Six strictly correlated electrons in a row of four Gaussian dots

On a continuous line, the density ρ is a sum of normalized peaks, with weights 3 for exp(−x²), 1 for exp(−2(x − 3)²), 1 for exp(−(x − 5)²) and 1 for exp(−0.5(x − 8)²). Pairs at distance d repel with w = 1/d. V is the least mean repulsion of any plan, a joint distribution of the six positions with density ρ.

Bounds on the repulsion are rounded outwards (lower ones down, upper ones up). Gaps come from the printed numbers.

Let N(x) be the mean number to the left of x. For falling, convex w, Seidl's plan is optimal (Colombo, De Pascale and Di Marino): draw t uniformly from (0, 1), and put the electrons where N(x) = t, t + 1, t + 2, t + 3, t + 4 and t + 5. It keeps the count in every interval as steady as whole numbers allow. Here the electrons' territories meet at x = −0.30, 0.30, 1.87, 3.83 and 6.24.

To bound its energy, cut t into K equal slices. Since w is convex, a pair's mean repulsion in a slice is at least w at its mean distance (Jensen), and at most the chord of w there, drawn across all distances that the positions' ranges allow (w at the least, if they are unbounded). For K = 5, with the chords from unrounded positions:
t | ranges of the positions | mean positions | repulsion ≥ | ≤
0 to 0.2 | −∞ to −1.06, −0.30 to −0.18, 0.30 to 0.44, 1.87 to 2.58, 3.83 to 4.41, 6.24 to 7.16 | −1.372, −0.241, 0.371, 2.323, 4.131, 6.735 | 6.52 | 7.47
0.2 to 0.4 | −1.06 to −0.79, −0.18 to −0.06, 0.44 to 0.60, 2.58 to 2.87, 4.41 to 4.82, 7.16 to 7.75 | −0.912, −0.119, 0.516, 2.733, 4.625, 7.469 | 6.73 | 6.96
0.4 to 0.6 | −0.79 to −0.60, −0.06 to 0.06, 0.60 to 0.79, 2.87 to 3.12, 4.82 to 5.17, 7.75 to 8.25 | −0.686, 0.000, 0.686, 2.997, 4.998, 8.000 | 6.69 | 6.90
0.6 to 0.8 | −0.60 to −0.44, 0.06 to 0.18, 0.79 to 1.06, 3.12 to 3.40, 5.17 to 5.58, 8.25 to 8.84 | −0.516, 0.119, 0.912, 3.255, 5.367, 8.532 | 6.47 | 6.68
0.8 to 1 | −0.44 to −0.30, 0.18 to 0.30, 1.06 to 1.87, 3.40 to 3.83, 5.58 to 6.24, 8.84 to ∞ | −0.37, 0.24, 1.35, 3.59, 5.87, 9.40 | 5.90 | 6.41

Averaging over the slices, with the last upper bound standing for V in gap/V:
K | V ≥ | V ≤ | gap/V | time
1 | 6.31 | no bound | – | 0.02 s
2 | 6.41 | 9.16 | 42% | 0.03 s
5 | 6.462 | 6.884 | 6.5% | 0.07 s
20 | 6.484 | 6.519 | 0.54% | 0.2 s
100 | 6.48685 | 6.48941 | 0.039% | 1 s
500 | 6.487000 | 6.487273 | 0.0042% | 6 s

The dual certificate is the Kantorovich potential u, whose slope at x is the leftward force from the other electrons when one is at x. With u(−∞) = 0, uncertified and from unrounded positions:
x | ρ | N(x) | the others | u′ | u
−1 | 0.62 | 0.236 | −0.2, 0.5, 2.6, 4.5, 7.3 | 2.00 | 2.74
0 | 1.7 | 1.500 | −0.7, 0.7, 3.0, 5.0, 8.0 | 0.17 | 5.06
1 | 0.62 | 2.764 | −0.5, 0.2, 3.3, 5.5, 8.7 | −1.62 | 3.12
2 | 0.14 | 3.016 | −1.8, −0.3, 0.3, 3.9, 6.3 | −0.27 | 2.35
3 | 0.81 | 3.502 | −0.7, 0.0, 0.7, 5.0, 8.0 | −0.08 | 2.23
4 | 0.32 | 4.056 | −1.5, −0.3, 0.3, 2.2, 6.5 | −0.32 | 2.09
5 | 0.57 | 4.501 | −0.7, 0.0, 0.7, 3.0, 8.0 | −0.26 | 1.79
6 | 0.26 | 4.944 | −0.3, 0.3, 1.5, 3.7, 9.6 | −0.21 | 1.55
7 | 0.25 | 5.156 | −1.1, −0.2, 0.4, 2.5, 4.3 | −0.24 | 1.30
8 | 0.40 | 5.500 | −0.7, 0.0, 0.7, 3.0, 5.0 | −0.20 | 1.08
9 | 0.24 | 5.841 | −0.4, 0.2, 1.1, 3.5, 5.7 | −0.16 | 0.90
10 | 0.054 | 5.977 | −0.3, 0.3, 1.7, 3.8, 6.1 | −0.13 | 0.75

Moving the peaks, with their shapes fixed (K = 200):
centres | V ≥ | V ≤
0, 1.5, 2.5, 4 | 9.9929 | 9.9942
0, 2.25, 3.75, 6 | 7.5966 | 7.5977
0, 4.5, 7.5, 12 | 5.4289 | 5.4300
0, 6, 10, 16 | 4.9134 | 4.9149